Local energies of the spin-½ Ising bond-alternating chain with a field along x and a field along z

Each cell n ∈ ℤ has spins aₙ and bₙ of length ½ (ħ = 1), and

H = Σₙ [−aᶻₙbᶻₙ + 0.5 bᶻₙaᶻₙ₊₁ − 0.5 (aˣₙ + bˣₙ) − 0.75 (aᶻₙ + bᶻₙ)].

Bound the ground-state energy per cell, e, by Barta's inequality with Jastrow functions.

Bounds are rounded outwards (lower ones down, upper ones and ⟨H⟩ up). Gaps come from the printed bounds.

No off-diagonal element in the z basis is positive. The ground state is then nonnegative, so for any ψ > 0, e is an average of the local energy Hψ/ψ per cell over configurations, and at least its minimum. A pattern lists the sites in the order a₁, b₁, a₂, … and repeats.

For ψ = 1 the local energy is −1.375 on ↑↑, −0.375 on ↑↓, 0.125 on ↓↓, −0.875 on ↑↑↑↓ and −25/24 on ↑↑↑↑↑↓, and a search of all patterns finds nothing lower than −1.375.

For ψ = Πₙ u^(aᶻₙ + bᶻₙ), lowering aᶻₙ multiplies ψ by u⁻¹; lowering bᶻₙ, by u⁻¹.

pattern | local energy | at u = 5/2
↑↑ | −0.875 − 0.5u⁻¹ | −1.0750
↑↓ | 0.125 − 0.25(u⁻¹ + u) | −0.6000
↓↓ | 0.625 − 0.5u | −0.6250
↑↑↑↓ | −0.375 − 0.375u⁻¹ − 0.125u | −0.8375
↑↑↓↓ | −0.375 − 0.25(u⁻¹ + u) | −1.1000
↑↑↑↑↓↓ | −13/24 − (1/3)u⁻¹ − (1/6)u | −1.0917

Each piece of the local energy depends on at most two consecutive spins, so a configuration is a path through overlapping words, and the lowest is a cycle. The table shows a few, including the lowest from a search of them all, the pattern ↑↑↓↓, so e ≥ −1.1.

For ψ = Πₙ u^(aᶻₙ + bᶻₙ) v^(2 aᶻₙbᶻₙ), lowering aᶻₙ multiplies ψ by u⁻¹ v^(−2bᶻₙ); lowering bᶻₙ, by u⁻¹ v^(−2aᶻₙ).

pattern | local energy | at u = 3, v = 4/3
↑↑ | −0.875 − 0.5u⁻¹v⁻¹ | −1.0000
↑↓ | 0.125 − 0.25(u⁻¹v + uv) | −0.9861
↓↓ | 0.625 − 0.5uv⁻¹ | −0.5000
↑↑↑↓ | −0.375 − 0.25u⁻¹v⁻¹ − 0.125(u⁻¹v + uv) | −0.9931
↑↑↓↓ | −0.375 − 0.25(u⁻¹v⁻¹ + uv⁻¹) | −1.0000
↑↓↓↑ | 0.375 − 0.25(u⁻¹v + uv) | −0.7361
↑↑↑↑↓↓ | −13/24 − (1/3)u⁻¹v⁻¹ − (1/6)uv⁻¹ | −1.0000

With words of two spins, the search finds no cycle below the pattern ↑↑, so e ≥ −1.

A matrix-product state of bond dimension 8 gives e ≤ −0.996886. Each row below optimizes one factor for every product of z components of its type. Distances count places in the order above. The factors printed above were simplified, so a row of the same type can do better. A gap is the distance to −0.996886 as a fraction of |e| ≈ 0.996886.

products | factors | e ≥ | gap | some lowest patterns | ⟨H⟩ in ψ | time
one site | 2 | −1.083 | 8.6% | ↑↑, ↑↑↓↓ | −0.946 | 0.01 s
pairs, distance ≤ 1 | 4 | −0.99703 | 0.014% | ↑↑, ↑↑↓↓, ↑↓↓↑ | −0.99688 | 0.01 s
pairs, distance ≤ 2 | 6 | −0.996973 | 0.0087% | ↑↑, ↑↓, ↓↑ | −0.99688 | 0.02 s
pairs, distance ≤ 3 | 8 | −0.996967 | 0.0081% | ↑↑, ↑↓, ↓↑ | −0.99688 | 0.03 s
pairs, distance ≤ 4 | 10 | −0.996965 | 0.0079% | ↑↑, ↑↓, ↓↑ | −0.99688 | 0.04 s
pairs, distance ≤ 5 | 12 | −0.996965 | 0.0079% | ↑↑, ↑↓, ↓↑ | −0.99688 | 0.08 s
pairs, distance ≤ 6 | 14 | −0.996965 | 0.0079% | ↑↑, ↑↓, ↓↑ | not computed | 0.3 s
degree ≤ 4, distance ≤ 2 | 8 | −0.996914 | 0.0028% | ↑↑, ↑↓, ↓↑ | −0.996886 | 0.03 s
degree ≤ 4, distance ≤ 3 | 16 | −0.996892 | 0.00060% | ↑↑, ↑↓, ↓↑ | −0.996886 | 0.2 s

So local energies and that state give −0.996892 ≤ e ≤ −0.996886. The lower bound comes from the optimized factors of the row “degree ≤ 4, distance ≤ 3”, by a separate certificate that is not printed. For comparison, locally translation-invariant density matrices on seven spins give e ≥ −0.996887 (0.2 s). Altogether, with those density matrices, −0.996887 ≤ e ≤ −0.996886.